A Peierls distortion of the t–J model on the sawtooth chain at n = 1/2

Spin-½ electrons move on an infinite one-dimensional lattice with sites A and B in each cell, and the operators c are projected so that no site is doubly occupied. Each cell's bonds, with the far end's cell offset in brackets, are of two types:
  α (base): A–A(1)
  β (teeth): A–B, B–A(1)
Coordination numbers are 4 for A, and 2 for B.

  H = Σ_bonds [−t T_ij + J(S_i·S_j − (1/4) n_i n_j)],

with T_ij = Σ_σ (c†_iσ c_jσ + h.c.), n_i = n_i↑ + n_i↓ and S_i the spin at i. Here t = −1 and J = 1. There are n = 1/2 electrons per site, or 1 per cell, and e is the ground-state energy per site. A static distortion multiplies t by 1 + u on A–B, and by 1 − u on B–A(1), at an elastic cost Ku² per site, with |u| ≤ 1. For which K does the minimum of Φ = e(u) + Ku² provably lie at u ≠ 0, and where?

Bounds on e, Φ and |u| are rounded outwards (lower ones down, upper ones up), and the limits on K down. Gaps come from the printed numbers.

Lower bounds come from Anderson's argument. In a symmetry-averaged state equivalent terms have equal means, so one cell of H − μ Σ n_i has the same mean as any cluster operator h with the same total coefficient for each type of term. That mean is at least the lowest level of h over all particle numbers. At u ≠ 0 only the symmetries that keep the distortion count, so some types split. The coefficients are optimized on the sites A0 B0 A1 B1 A2, and then on A0 B0 A1 B1 A2 B2 A3 B3 A4, in 2 s a point. Sites are named by position, so B1 is site B of cell 1. Upper bounds are from matrix-product states of bond dimension up to 56. The gap between the two is given relative to the energy 0.7230 that the undistorted trial state gains over uncorrelated sites, filled at random. At u = 0 these have energy −0.0938.

At u = 0, with sites numbered from 1 as listed, the coefficients on five sites, at μ = −0.78, round to
  h = (T_13 + T_35)/2 + 0.75(T_12 + T_45)/2 + 1.25(T_23 + T_34)/2 + (S_1·S_3 + S_3·S_5)/2 + 0.63(S_1·S_2 + S_4·S_5)/2 + 1.37(S_2·S_3 + S_3·S_4)/2 − 0.25(n_1 n_3 + n_3 n_5)/2 − 0.72(n_1 n_2 + n_4 n_5)/2 + 0.22(n_2 n_3 + n_3 n_4)/2 + 0.78(n_1 + n_5)/2 + 0.78(n_2 + n_4)/2.
With 0, 1, 2, … electrons the lowest levels are about 0.00, −0.82, −0.894, −0.893, −0.76, 0.02. The proved minimum gives e ≥ [−0.8939 − 0.78]/2 ≥ −0.8370. A separate certificate, not shown, has less rounded coefficients, and its own minimum over all particle numbers gives −0.8366.

At u = 0.5, the coefficients on five sites, at μ = −0.78, round to
  h = 0.47 T_13 + 0.53 T_35 + 0.42 T_12 + 1.08 T_34 + 0.26 T_23 + 0.24 T_45 + 0.47 S_1·S_3 + 0.53 S_3·S_5 + 0.66 S_1·S_2 + 0.34 S_3·S_4 + 0.69 S_2·S_3 + 0.31 S_4·S_5 + 0.27 n_1 n_3 − 0.52 n_3 n_5 − 0.27 n_1 n_2 + 0.02 n_3 n_4 + 0.25 n_2 n_3 − 0.5 n_4 n_5 + 0.02 n_1 + 0.09 n_3 + 0.67 n_5 + 0.31 n_2 + 0.47 n_4.
The levels are about 0.00, −1.00, −1.261, −1.258, −1.259, −0.10. The proved minimum gives e ≥ [−1.2615 − 0.78]/2 ≥ −1.0208. A separate certificate with less rounded coefficients gives −1.0197.

The table's other lower bounds, including all those on 9 sites, come from separate certificates that are not shown. Unless stated otherwise, what follows uses the better lower bound in each row.
u | lower bound, 5 sites | lower bound, 9 sites | upper bound | gap
0 | −0.8366 | −0.8228 | −0.8168 | 0.83%
0.1 | −0.8473 | −0.8348 | – | –
0.2 | −0.8782 | −0.8653 | −0.8588 | 0.90%
0.3 | −0.9207 | −0.9054 | −0.8981 | 1.0%
0.4 | −0.9691 | −0.9506 | −0.9425 | 1.1%
0.5 | −1.0197 | −0.9987 | −0.9900 | 1.2%
0.6 | −1.0721 | −1.0489 | −1.0396 | 1.3%
0.8 | −1.1805 | −1.1538 | −1.1435 | 1.4%
1 | −1.2935 | −1.2630 | – | –

The lattice distorts if some trial state has Φ below the lower bound at u = 0:
  u = 0.2: (−0.8228 + 0.8588)/0.2² proves it for K < 0.900
  u = 0.3: (−0.8228 + 0.8981)/0.3² proves it for K < 0.836
  u = 0.4: (−0.8228 + 0.9425)/0.4² proves it for K < 0.748
  u = 0.5: (−0.8228 + 0.9900)/0.5² proves it for K < 0.668
  u = 0.6: (−0.8228 + 1.0396)/0.6² proves it for K < 0.602
  u = 0.8: (−0.8228 + 1.1435)/0.8² proves it for K < 0.501
So u ≠ 0 for every K < 0.900. The bound from five sites would reach K < 0.683. If the trial energy at u = 0 were exact, the limit would be 1.050.

A symmetry reverses u, and e is concave in u since H is linear in it. So between grid points e lies above the chords of the lower bounds. At K = 0.72 the best trial state has Φ ≤ −0.8981 + 0.72 × 0.3² ≤ −0.8333.
range of u | slope of the chord | Φ is at least | verdict
0 to 0.1 | −0.12 | −0.8278 | excluded
0.1 to 0.2 | −0.305 | −0.8365 | possible
0.2 to 0.3 | −0.401 | −0.8410 | possible
0.3 to 0.4 | −0.452 | −0.8408 | possible
0.4 to 0.5 | −0.481 | −0.8354 | possible
0.5 to 0.6 | −0.502 | −0.8187 | excluded
0.6 to 0.8 | −0.5245 | −0.7897 | excluded
0.8 to 1 | −0.546 | −0.6930 | excluded
Solving for the crossings, and rounding outwards, leaves 0.14 ≤ |u| ≤ 0.42.

At K = 0.5, u = 0.5 gives Φ ≤ −0.8650, which leaves 0.33 ≤ |u| ≤ 0.65. At K = 1, u = 0.2 gives Φ ≤ −0.8188, which leaves |u| ≤ 0.29. At K = 5, u = 0 gives Φ ≤ −0.8168, which leaves |u| ≤ 0.05.